Lowest energy at 1 flux quantum per cell in a rectangular lattice with plane group pm

A spinless charge in the infinite plane has H = (−i∇ − A)² + V, with

V = −0.05 C₁ − 0.05 C₂ − 0.05 C₃
C₁ = sin y
C₂ = cos x
C₃ = cos x cos y

The coordinates are the phases bᵢ·r of the cell's reciprocal basis, so ∇² = ∂x² + 0.5∂y², with energies in units of ħ²b₁²/2m. Reciprocal vectors G = (h, j) have integer entries, and |G|² = h² + 0.5j². Lengths are in units of 1/b₁. The field B = curl A is uniform, and B times the cell's area is 2π × 1. Bound the bottom E₀ of the spectrum.

Bounds are rounded outwards (lower ones down, upper ones up) unless marked ≈, and the factors exp(−X/2) and √(1 − exp(−X)) below are rounded up. Percentages come from the printed numbers.

The cell's area is 4π²/√0.5, so B ≈ 0.11253954, and without V the Landau levels are (2n + 1)B. Term by term V ≥ −(0.05×1 + 0.05×1 + 0.05×1) = −0.15, and subdividing the cell proves V ≥ v = −0.121. Hence E₀ ≥ B + v ≥ −0.0085. By the diamagnetic inequality, E₀ is also at least its value with no field, which plane waves put above −0.0042. To mix the two, let K = (−i∇ − A)² ≥ B and write H = 0.8K + (0.2K + V). The bracket is at least the bottom of −0.2∇² + V, which plane waves put above −0.0197. So E₀ ≥ 0.8B − 0.0197 ≥ 0.0703, better than either.

Let P project on the lowest Landau level. It turns a wave exp(iG·r) into exp(−X/2) times a unitary, with X = |G|²/2B. These are the waves of V and V²:

wave | G² | sum of coefficients' sizes ≤ | X | exp(−X/2) ≤
C₁ | 0.5 | 1 | 2.22 | 0.330
C₂ | 1 | 1 | 4.44 | 0.109
C₃ | 1.5 | 1 | 6.66 | 0.036
C₄ = cos y | 0.5 | 1 | 2.22 | 0.330
C₅ = cos x sin y | 1.5 | 1 | 6.66 | 0.036
C₆ = cos 2y | 2 | 1 | 8.89 | 0.012
C₇ = cos x sin 2y | 3 | 1 | 13.3 | 0.002
C₈ = cos 2x | 4 | 1 | 17.8 | 0.001
C₉ = cos 2x cos y | 4.5 | 1 | 20.0 | 0.001
C₁₀ = cos 2x cos 2y | 6 | 1 | 26.7 | 0.001

So ‖PVP‖ ≤ 0.05×0.33 + 0.05×0.109 + 0.05×0.036 = 0.02375. Each wave leaks out of the level with amplitude √(1 − exp(−X)), so the squared coupling to higher levels is at most (0.05×0.945 + 0.05×0.995 + 0.05×1)² ≤ 0.02161. It's also at most ‖PV²P‖, and
V² = 0.003125 + 0.0025 C₄ + 0.005 C₅ − 0.000625 C₆ + 0.0025 C₇ + 0.001875 C₈ + 0.0025 C₉ + 0.000625 C₁₀
makes that at most 0.003125 + 0.0025×0.33 + 0.005×0.036 + 0.000625×0.012 + 0.0025×0.002 + 0.001875×0.001 + 0.0025×0.001 + 0.000625×0.001 ≤ 0.00415. The two blocks of H are at least B − 0.02375 ≥ 0.08878 and 3B + v ≥ 0.21661. The 2×2 matrix with that diagonal and squared coupling 0.00415 gives E₀ ≥ 0.0619, which is no improvement. From above, the level's Gaussian state damps each wave by exp(−X). Centred at (0, 1/2)π, where C₁ ≈ 1.00, C₂ ≈ 1.00 and C₃ ≈ 0, it gives E₀ ≤ 0.1066.

The unitaries for (1, 0) and (0, 1) commute up to exp(±2πi × 1), so they reduce to plain phases exp(iθ₁) and exp(iθ₂). Now let P keep N levels. At each θ, Ritz's method gives an upper bound. Any E < (2N + 1)B + v is a lower one if no eigenvalue falls below it on subtracting [PV²P − (PVP)²]/[(2N + 1)B + v − E] (Schur). The best state's energy is stationary in θ, so a grid of half-spacing δ misses it by at most ½Σ|V(G)|(|h| + |j|)²δ² ≈ 0.150δ², an allowance that the lower bounds include.

N | (2N + 1)B + v | E₀ ≥ | E₀ ≤ | width/(B − E₀) | allowance for θ | time
1 | 0.22 | 0.0720 | 0.0906 | 76% | 0.00051 | 0.7 s
2 | 0.44 | 0.0836 | 0.0906 | 29% | 5.6×10⁻⁵ | 0.7 s
4 | 0.89 | 0.0873 | 0.0901 | 11% | 5.6×10⁻⁵ | 0.7 s
8 | 1.79 | 0.08809 | 0.08832 | 0.94% | 6.3×10⁻⁶ | 0.8 s
32 | 7.19 | 0.0881348 | 0.0881411 | 0.026% | 6.3×10⁻⁶ | 1.5 s

So 0.0881348 ≤ E₀ ≤ 0.0881411, and the lattice lowers the energy by between 0.0243984 and 0.0244048. The lowest level's upper bound alone finds 90% of the proved 0.0243984. At other fields:

flux quanta | B | E₀ | B − E₀
0 | 0 | [−0.0042, −0.0041] | [0.0041, 0.0042]
1 | 0.11253954 | [0.0881348, 0.0881411] | [0.0243984, 0.0244048]
2 | 0.22508 | [0.1898, 0.1899] | [0.0351, 0.0353]